Two charged anyons with statistics parameter 3/4 in a trap, between two solvable couplings

Two anyons in a plane gain the phase exp(iπα), α = 3/4, on exchange, and their wavefunction vanishes at contact. They have H = ½(p₁² + p₂² + r₁² + r₂²) + V in oscillator units, with V = 10/r at distance r. E is the lowest level with relative angular momentum −2 + α and an unexcited centre of mass.

Bounds are rounded outwards (lower ones down, upper ones up), and λ's fraction of the way between the solvable couplings is rounded down. Relative errors come from the printed numbers.

Write the state as f(r) times the free r^(5/4) exp(−r²/4). On f, H = 13/4 + K + V, and means ⟨…⟩ have the weight r^(7/2) exp(−r²/2). Here Krᵏ = k rᵏ − k(k + 5/2) rᵏ⁻². With V = λ/r and ε = E − 13/4, f = Σcₖrᵏ needs k(k + 5/2)cₖ = λcₖ₋₁ + (k − 2 − ε)cₖ₋₂, with c₀ = 1.

To end at degree 4 the series needs ε = 4, and then c₁ = (2/7)λ, c₂ = −4/9 + (2/63)λ², c₃ = −(164/2079)λ + (4/2079)λ³, c₄ = 4/117 − (148/27027)λ² + (2/27027)λ⁴ and c₅ = (6112/2027025)λ − (16/81081)λ³ + (4/2027025)λ⁵. The largest zero of c₅, λ² = 50 + √972, λ ≈ 9.0098232, gives the nodeless ground state f ≈ 1 + 2.574r + 2.133r² + 0.6965r³ + 0.07730r⁴.

To end at degree 5 the series needs ε = 5, and then c₁ = (2/7)λ, c₂ = −5/9 + (2/63)λ², c₃ = −(214/2079)λ + (4/2079)λ³, c₄ = 5/78 − (206/27027)λ² + (2/27027)λ⁴, c₅ = (14593/2027025)λ − (124/405405)λ³ + (4/2027025)λ⁵ and c₆ = −5/3978 + (2311/7952175)λ² − (2/268515)λ⁴ + (4/103378275)λ⁶. The largest zero of c₆, λ ≈ 11.865603, gives likewise f ≈ 1 + 3.390r + 3.914r² + 1.993r³ + 0.4579r⁴ + 0.03859r⁵.

ε(λ) is concave, being a minimum of linear functions, and λ = 10 lies at least 0.34672 of the way from 9.0098232 to 11.865603, so ε ≥ 4 + 0.34672 ≥ 4.3467. The two exact states, used as trial states, give the tangents 4 + 0.9901768 × 0.3645159 ≤ 4.3610 and 5 − 1.865603 × 0.3371571 ≤ 4.3710, whose slopes are their means of 1/r. The chord can be rescaled. Give the first problem 0.66 of the relative kinetic energy and 0.626 of the trap, and the second the rest. They use 9.0098232(0.66³ × 0.626)^¼ + 11.865603(0.34³ × 0.374)^¼ ≈ 10.0000 of λ, so ε ≥ (25/4)√(0.66 × 0.626) + (29/4)√(0.34 × 0.374) − 9/4 ≥ 4.3526.

At λ = 10 itself, take ε = 4.343, the best from a scan, and stop at degree 5, working with exact coefficients and rounding only for display:
f ≈ 1 + (20/7)r + 2.6920r² + 1.0527r³ + 0.16228r⁴ + 0.0055745r⁵
(K + V − 4.343)f ≈ 8.392×10⁻⁵r⁴ + 0.003662r⁵.
Both are positive, so Barta gives ε ≥ 4.343.
With 4.425 and degree 4:
f ≈ 1 + (20/7)r + 2.6829r² + 1.0329r³ + 0.14705r⁴
(K + V − 4.425)f ≈ −0.001427r³ − 0.06250r⁴.
Their signs differ everywhere, so the mean energy is lower and ε ≤ 4.425.

⟨Krᵏ⟩ = 0 and ⟨r⟩ = μ = √2 Γ(11/4)/Γ(9/4) ≈ 2.007553 give ⟨r²⟩ = 9/2, ⟨r³⟩ = (11/2)μ, ⟨r⁴⟩ = 117/4, ⟨r⁵⟩ = (165/4)μ, ⟨r⁶⟩ = 1989/8, ⟨r⁷⟩ = (3135/8)μ and ⟨r⁸⟩ = 41769/16, and so on. So Barta's unrounded f has ⟨f²⟩ ≈ 2120.8, mean 4.343 + 0.01271073 and variance 4.746×10⁻⁵. The series ends at degree 6 with one change of sign at λ ≈ 9.563, where the second level is therefore at least 6, and it rises with λ, so Temple subtracts 4.746×10⁻⁵/(6 − 4.35571073).

Against the estimate ε ≈ 4.35568435 from 14 powers:
method | ε | relative error
chord | ≥ 4.3467 | 0.21%
rescaled chord | ≥ 4.3526 | 0.071%
series of degree 5 | ≥ 4.343 | 0.29%
Temple | ≥ 4.3556818 | 5.9×10⁻⁵%
better tangent | ≤ 4.3610 | 0.12%
series of degree 4 | ≤ 4.425 | 1.6%
mean of Barta's f | ≤ 4.355711 | 0.00061%
Hence 7.6056818 ≤ E ≤ 7.605711.